Three electrons in a double well, in one dimension

Three electrons (ħ = m = 1) move in the continuum on the whole line, in the potential v(x) = −7 exp(−(x + 1)²/0.5625) − 6 exp(−(x − 1)²/0.5625). They have the softened Coulomb repulsion w(r) = 1/√(r² + 0.0625). E is the lowest doublet.

Bounds, including those on v, orbital energies and Onsager's cost, are rounded outwards (lower ones down, upper ones up). Gaps come from the printed numbers.

Cutting the line at ±5 with Neumann conditions can only lower E, and v ≥ −0.001 outside. With one, two or three electrons out there, their repulsion dropped and the rest bounded as below, the energy is at least −8.469 − 0.001 = −8.470, −4.906 − 2 × 0.001 = −4.908 or −3 × 0.001 = −0.003. So a lower bound for |x| < 5 holds on the whole line, up to −8.470.

Inside the cuts, orbitals 1 to 7 have energies of at least −4.906, −4.073, −1.689, −0.603, 0.075, 0.154, 0.636. Dropping w gives E ≥ −2 × 4.906 − 4.073 = −13.885.

Onsager: w is positive definite, so the three electrons with countercharges 1.1 and 0.9 at −1 and 1 have energy ≥ 0, self-terms included. In place of their repulsion, v gains 1.1w(|x + 1|) + 0.9w(|x − 1|), at a cost of ½(3 + 1.1² + 0.9²)w(0) + 0.99w(2) ≤ 10.532. The new levels inside the cuts give E ≥ −2 × 1.588 − 1.096 − 10.532 = −14.804, worse than dropping w.

A preliminary trial state gives E ≤ −10.5. Bazley's inequality w ≥ P[P(w + c)⁻¹P]⁻¹P − c holds for any projection P and shift c > 0. If P keeps the orbital products with energy under the cutoff −10.5 + 3c, all others stay at or above −10.5, and a finite matrix gives the bound. Projected singly, the pairs in the orbitals (1,1,2), even or odd under exchange, would trade means for harmonic means:
pair | number | ⟨w⟩ | 1/⟨1/(w + 0.2)⟩ − 0.2
(1,1) even | 1 | 2.298 | 1.787
(1,2) odd | 1.5 | 0.660 − 0.097 ≈ 0.563 | 0.520
(1,2) even | 0.5 | 0.660 + 0.097 ≈ 0.757 | 0.573
First order is about −13.885 + 2.298 + 1.5 × 0.563 + 0.5 × 0.757 ≈ −10.364. The cutoff −9.9 keeps six doublets and gives −10.835. The best trial state's main configurations in the first eight orbitals have these uncertified weights.
orbitals | energy | in that matrix's lowest state | in the best trial state (hard-wall orbitals)
(1,1,2) | −2 × 4.906 − 4.073 = −13.885 | 0.9910 | 0.9668
(1,1,3) | −2 × 4.906 − 1.689 = −11.501 | 0.0065 | 0.0078
(1,2,4) | −4.906 − 4.073 − 0.603 = −9.582 | left out | 0.0051
(2,3,3) | −4.073 − 2 × 1.689 = −7.451 | left out | 0.0036
(1,1,4) | −2 × 4.906 − 0.603 = −10.415 | 0.0017 | 0.0030
(1,2,7) | −4.906 − 4.073 + 0.636 = −8.343 | left out | 0.0025
(1,2,5) | −4.906 − 4.073 + 0.075 = −8.904 | left out | 0.0024
all others | – | 0.0008 | 0.0088

Rayleigh–Ritz with walls at ±5 gives upper bounds, and gaps are relative to w's effect, 3.37.
c | cutoff | Neumann states | lower | upper | gap | time
0.2 | −9.9 | 6 | −10.84 | −10.40 | 13% | 20 ms
0.7 | −8.4 | 18 | −10.74 | −10.43 | 9.2% | 30 ms
1.5 | −6 | 45 | −10.62 | −10.48 | 4.2% | 30 ms
3 | −1.5 | 180 | −10.561 | −10.508 | 1.6% | 50 ms
7 | 10.5 | 1126 | −10.530 | −10.519 | 0.33% | 0.61 s
At the fixed cutoff −1.5, c = 0.15 gives −10.640, c = 1.5 gives −10.584, c = 3 gives −10.561 and c = 3.3 gives only the omitted states' −1.5 − 3 × 3.3 = −11.4. Altogether −10.530 ≤ E ≤ −10.519.

Other repulsions give:
w | E
0.1/√(r² + 0.0625) | [−13.53377, −13.53322]
0.25/√(r² + 0.0625) | [−13.0159, −13.0129]
0.5/√(r² + 0.0625) | [−12.1698, −12.1609]
1.5/√(r² + 0.0625) | [−8.987, −8.957]